The scattering length of the potential e^(−r) + 30e^(−4r) in the s wave, bounded by its Born series

In the continuum in three dimensions, H = −∇² + g v(r) (ħ = 1, mass ½), with v(r) = e^(−r) + 30e^(−4r). At zero energy and ℓ = 0 the radial function R approaches 1 − a/r. How tightly do N Born terms confine a at g = 6 and g = −0.51, and what changes with v multiplied by e^(−r)?

Bounds are rounded outwards (lower ones down, upper ones up), as is the limit on the eigenvalues x, but coefficients in formulas go to the nearest. Percentages, except shares of μ, come from the printed numbers.

Expand r R = Σ(−g)ⁿfₙ from the free solution f₀ = r. Later orders are bounded and solve −fₙ₊₁″ = v fₙ with fₙ₊₁(0) = 0. Then a = m₀g − m₁g² + m₂g³ − …, with mₙ = fₙ₊₁(∞).

v f₀ = r e^(−r) + 30r e^(−4r)
f₁ = 47/16 − (2 + r)e^(−r) − (15/16 + 15r/8)e^(−4r)
m₀ = 47/16 = 2.9375
v f₁ = 47e^(−r)/16 − (2 + r)e^(−2r) + 705e^(−4r)/8 − (975/16 + 255r/8)e^(−5r) − (225/8 + 225r/4)e^(−8r)
f₂ = 104669/25600 − 47e^(−r)/16 + (3/4 + r/4)e^(−2r) − 705e^(−4r)/128 + (1179/400 + 51r/40)e^(−5r) + (675/1024 + 225r/256)e^(−8r)
m₁ = 104669/25600 ≈ 4.088633
v f₂ = 104669e^(−r)/25600 − 47e^(−2r)/16 + (3/4 + r/4)e^(−3r) + 314007e^(−4r)/2560 − 11985e^(−5r)/128 + (10179/400 + 351r/40)e^(−6r) − 10575e^(−8r)/64 + (456111/5120 + 10017r/256)e^(−9r) + (10125/512 + 3375r/128)e^(−12r)
f₃ = 641279/92160 − 104669e^(−r)/25600 + 47e^(−2r)/64 − (11/108 + r/36)e^(−3r) − 314007e^(−4r)/40960 + 2397e^(−5r)/640 − (1261/1600 + 39r/160)e^(−6r) + 10575e^(−8r)/4096 − (166877/138240 + 371r/768)e^(−9r) − (1375/8192 + 375r/2048)e^(−12r)
m₂ = 641279/92160 ≈ 6.958322
m₃ ≈ 12.32395, m₄ ≈ 22.02105, m₅ ≈ 39.42949, m₆ ≈ 70.63460

These are moments of a positive measure μ on the eigenvalues x of the Birman–Schwinger kernel K = √v (−∇²)⁻¹ √v, and a = ∫ g dμ/(1 + gx). Here Tr K = 23/8 = 2.875 and Tr K² = 2213/640 ≈ 3.4578, which exceeds each x², so 0 < x < 1/0.53. For g > −0.53, Jensen's inequality for dμ shows that (47g/16)/(1 + 2227g/1600) is below a for repulsion and above it for attraction. For x dμ it gives a ≤ 47g/16 − (104669g²/25600)/(1 + 1.70187g). For (1 − 0.53x)dμ, whose mean is (m₁ − 0.53m₂)/(m₀ − 0.53m₁) ≈ 0.520064, it gives a ≥ 1.06372g/(1 + 0.520064g) + 1.87378g/(1 + 100g/53). With m₀m₂ − m₁² ≈ 3.7232, m₀m₃ − m₁m₂ ≈ 7.7516 and m₁m₃ − m₂² ≈ 1.9699, the two-point Gauss rule sharpens the first formula to (47g/16 + 2.02722g²)/(1 + 2.08199g + 0.529082g²). Decimals are shown rounded, while these formulas, the Born sums and the bounds use unrounded ones. The tables use such rules for N moments, fixing nodes at the ends of the range as needed (Radau, Lobatto), and gaps are relative to a as found by direct integration.

At g = 6 the series diverges, its radius being below m₀/m₁ ≈ 0.7185:
N | Born sum | lower | upper | gap
1 | 17.63 | 1.43 | 17.7 | 550%
2 | −129.6 | 1.88 | 5.68 | 128%
3 | 1373 | 2.46 | 4.50 | 69%
4 | −14600 | 2.78 | 3.89 | 37%
5 | 156600 | 2.81 | 3.058 | 8.4%
6 | −1683000 | 2.945 | 3.042 | 3.3%
7 | 1.809×10⁷ | 2.947 | 2.9648 | 0.60%
Direct integration (uncertified) gives 2.9602, so the upper bound has 84% of the slack at N = 4.

At g = −0.51 the sector has no bound state, since 0.51 < 0.53:
N | Born sum | lower | upper | gap
1 | −1.498 | −39.8 | −1.4 | 293%
2 | −2.562 | −29.7 | −5.1 | 187%
3 | −3.485 | −26.1 | −9.5 | 127%
4 | −4.318 | −23.9 | −12.80 | 85%
5 | −5.078 | −17.5 | −13.097 | 34%
6 | −5.772 | −13.66 | −13.12135 | 4.1%
7 | −6.406 | −13.143 | −13.122172 | 0.16%
Direct integration (uncertified) gives −13.122206, so the four-term sum misses by 67% and the Gauss rule by 2.5%.

With v multiplied by e^(−r):
v f₀ = r e^(−2r) + 30r e^(−5r)
f₁ = 73/100 − (1/4 + r/4)e^(−2r) − (12/25 + 6r/5)e^(−5r)
m₀ = 73/100 = 0.73
v f₁ = 73e^(−2r)/100 − (1/4 + r/4)e^(−4r) + 219e^(−5r)/10 − (399/50 + 87r/10)e^(−7r) − (72/5 + 36r)e^(−10r)
f₂ = 664571/1097600 − 73e^(−2r)/400 + (3/128 + r/64)e^(−4r) − 219e^(−5r)/250 + (3663/17150 + 87r/490)e^(−7r) + (27/125 + 9r/25)e^(−10r)
m₁ = 664571/1097600 ≈ 0.6054765
v f₂ = 664571e^(−2r)/1097600 − 73e^(−4r)/400 + 1993713e^(−5r)/109760 + (3/128 + r/64)e^(−6r) − 6351e^(−7r)/1000 + (503091/548800 + 5067r/7840)e^(−9r) − 657e^(−10r)/25 + (283986/42875 + 6966r/1225)e^(−12r) + (162/25 + 54r/5)e^(−15r)
f₃ = 182824013/317520000 − 664571e^(−2r)/4390400 + 73e^(−4r)/6400 − 1993713e^(−5r)/2744000 − (11/13824 + r/2304)e^(−6r) + 6351e^(−7r)/49000 − (581911/44452800 + 563r/70560)e^(−9r) + 657e^(−10r)/2500 − (36069/686000 + 387r/9800)e^(−12r) − (22/625 + 6r/125)e^(−15r)
m₂ ≈ 0.5757874
m₃ ≈ 0.5580578
Now Tr K = 29/20 = 1.45 and Tr K² = 39049/39200 ≈ 0.99615, so 0 < x < 1. For g > −1, 0.163507g/(1 + 0.238422g) + 0.566493g/(1 + g) ≤ a ≤ 73g/100 − 0.605476g²/(1 + 0.950966g). At g = 6 that is 0.889 ≤ a ≤ 1.130, around the integrated 0.977, a gap of 25% instead of 69%. The Gauss rule (73g/100 + 0.192919g²)/(1 + 1.09369g + 0.118380g²) gives a ≥ 0.957. Numerically, the largest x is 1/1.028 instead of 1/0.5581, and its share of μ 83% instead of 73%.